Sturmian bounds for Li₂H₄⁹⁺ as a piece of the body-centred cubic lattice

Nuclei 1–6, of charges 3, 1, 1, 1, 1, 3, are fixed at (0,1,0), (1,0,1), (1,2,1), (2,1,0), (3,0,1) and (3,2,1), in units of 0.5/√3. An electron in ℝ³, at distances r₁, …, r₆ from them, has H = −½Δ − 3/r₁ − 1/r₂ − 1/r₃ − 1/r₄ − 1/r₅ − 3/r₆ in atomic units. We enclose its ground energy E.

Bounds are rounded outwards (lower ones down, upper ones up), and the ratios Mv/v up for E's lower bound and down for its upper one. Gaps and percentages of −E come from the printed bounds.

The point group is C₁, and no two sites are equivalent. The table gives the distances Rᵢⱼ, the potential of the other charges Zⱼ, and ⟨H⟩ (rounded up) in each nucleus's own 1s orbital. Distances, overlaps and matrices are shown rounded, but used unrounded.
site | to 1 | to 2 | to 3 | to 4 | to 5 | to 6 | Σ Zⱼ/Rᵢⱼ | 1s energy
1 | 0 | 0.5 | 0.5 | 0.577 | 0.957 | 0.957 | 9.91 | −13.7
2 | 0.5 | 0 | 0.577 | 0.5 | 0.577 | 0.816 | 15.1 | −8.19
3 | 0.5 | 0.577 | 0 | 0.5 | 0.816 | 0.577 | 16.2 | −8.35
4 | 0.577 | 0.5 | 0.5 | 0 | 0.5 | 0.5 | 17.2 | −8.49
5 | 0.957 | 0.577 | 0.816 | 0.5 | 0 | 0.577 | 13.3 | −7.90
6 | 0.957 | 0.816 | 0.577 | 0.5 | 0.577 | 0 | 9.82 | −13.7
Site 1 gives E ≤ −13.7, and merging all 10 units of charge gives E ≥ −50.

In the inner product of −½Δ + k²/2, k/rᵢ = Σₙ Pᵢₙ/n, where Pᵢₙ projects on the n² Sturmians of shell n about site i (hydrogen orbitals, all with exponent k). So H ≥ −k²/2 exactly when K = Σ ZᵢPᵢₙ/n is at most k (Birman–Schwinger). Past shell N, replacing 1/n by 1/(N+1) raises K and gives a lower bound on E, while replacing it by 0 gives an upper bound. As Σₙ Pᵢₙ = 1, either leaves a finite matrix.

For N = 1, K ≤ 5 + ½Σ ZᵢPᵢ₁, and that sum's nonzero eigenvalues are those of Mᵢⱼ = S(Rᵢⱼ)Zⱼ, with the overlap S(R) = (1+kR)e^(−kR). For a positive v, the top one lies between the least and greatest (Mv)ᵢ/vᵢ (Collatz–Wielandt). At k = 6.7, S(0.5) = 0.153, S(0.577) = 0.102, S(0.816) = 0.027 and S(0.957) = 0.012. Here are M and a v:
M | 1 | 2 | 3 | 4 | 5 | 6 | v | Mv/v
1 | 3 | 0.153 | 0.153 | 0.102 | 0.012 | 0.036 | 2 | 3.246
2 | 0.458 | 1 | 0.102 | 0.153 | 0.102 | 0.082 | 1 | 2.436
3 | 0.458 | 0.102 | 1 | 0.153 | 0.027 | 0.305 | 1 | 2.808
4 | 0.305 | 0.153 | 0.153 | 1 | 0.153 | 0.458 | 1 | 2.984
5 | 0.036 | 0.102 | 0.027 | 0.153 | 1 | 0.305 | 1 | 1.965
6 | 0.036 | 0.027 | 0.102 | 0.153 | 0.102 | 3 | 2 | 3.229
So K ≤ 5 + 3.246/2 ≤ 6.7, and E ≥ −22.445.
For the upper bound, K ≥ Σ ZᵢPᵢ₁. At k = 4.1, S(0.5) = 0.393, S(0.577) = 0.316, S(0.816) = 0.153 and S(0.957) = 0.097. Here are M and a v:
M | 1 | 2 | 3 | 4 | 5 | 6 | v | Mv/v
1 | 3 | 0.393 | 0.393 | 0.316 | 0.097 | 0.292 | 7 | 4.234
2 | 1.178 | 1 | 0.316 | 0.393 | 0.316 | 0.459 | 5 | 4.393
3 | 1.178 | 0.316 | 1 | 0.393 | 0.153 | 0.947 | 6 | 4.236
4 | 0.947 | 0.393 | 0.393 | 1 | 0.393 | 1.178 | 6 | 4.460
5 | 0.292 | 0.316 | 0.153 | 0.393 | 1 | 0.947 | 4 | 4.380
6 | 0.292 | 0.153 | 0.316 | 0.393 | 0.316 | 3 | 7 | 4.188
So K reaches 4.188 ≥ 4.1, and E ≤ −8.405.

More shells, with k tuned, give these bounds in interval arithmetic.
N | functions | tail 10/(N+1) | lower | upper | gap/(−E) | time
1 | 6 | 5 | −21.8 | −8.7 | 82% | 50 ms
2 | 30 | 10/3 | −17.2 | −13.1 | 26% | 40 ms
3 | 84 | 5/2 | −16.4 | −15.3 | 6.9% | 50 ms
4 | 180 | 2 | −16.21 | −15.83 | 2.4% | 80 ms
6 | 546 | 10/7 | −16.13 | −16.01 | 0.75% | 0.4 s
8 | 1224 | 10/9 | −16.104 | −16.048 | 0.35% | 2.3 s
9 | 1710 | 1 | −16.098 | −16.057 | 0.26% | 5.2 s
From N = 6 to 9 the gap falls like N^−2.6. The upper bound passes site 1's −13.7 by N = 3. An uncertified Ritz calculation in 312 Gaussians gives −16.082.

A cut only misprices the weight beyond it. Here, uncertified, are the N = 9 trial state's weights ⟨Pᵢₙ⟩ in percent, the Gaussians' ⟨1/rᵢ⟩ = −∂E/∂Zᵢ, and the same derivative of the N = 2 lower bound.
site | n=1 | 2 | 3 | 4 | 5 | n>5 | ⟨1/rᵢ⟩ | at N=2
1 | 31.7 | 31.1 | 22.8 | 8.9 | 2.4 | 3.1 | 2.19 | 2.89
2 | 20.7 | 45.0 | 24.9 | 4.6 | 2.0 | 2.8 | 2.01 | 2.14
3 | 29.9 | 48.1 | 16.8 | 2.5 | 1.0 | 1.7 | 2.28 | 2.36
4 | 37.1 | 46.2 | 11.6 | 2.6 | 0.8 | 1.7 | 2.45 | 2.47
5 | 10.6 | 35.2 | 35.8 | 10.7 | 3.3 | 4.4 | 1.65 | 1.85
6 | 30.3 | 30.7 | 23.6 | 9.4 | 2.6 | 3.4 | 2.15 | 2.71
So ⟨−½Δ⟩ ≈ −16.08 + 3×2.19 + 2.01 + 2.28 + 2.45 + 1.65 + 3×2.15 ≈ 5.3. Cutting only some sites from 6 shells to 2 drops the lower bound from −16.13 to −16.43 for {6} (1.9% of −E), −16.41 for {1} (1.7%), −16.23 for {5} (0.62%), −16.19 for {2} (0.37%), −16.17 for {3} (0.25%) and −16.17 for {4} (0.25%).

Taking one nucleus away, with the others fixed, releases its repulsion less the rise in E:
removed | N | new E | repulsion lost | net energy released
1 | 10 | [−11.427, −11.407] | [29.729, 29.730] | [25.038, 25.100]
2 | 8 | [−14.224, −14.167] | [15.138, 15.139] | [13.207, 13.306]
3 | 8 | [−13.955, −13.897] | [16.152, 16.153] | [13.95, 14.06]
4 | 8 | [−13.803, −13.742] | [17.196, 17.197] | [14.84, 14.95]
5 | 8 | [−14.539, −14.485] | [13.286, 13.287] | [11.673, 11.769]
6 | 8 | [−11.465, −11.428] | [29.466, 29.467] | [24.796, 24.875]
Losing nucleus 1 provably releases most among these.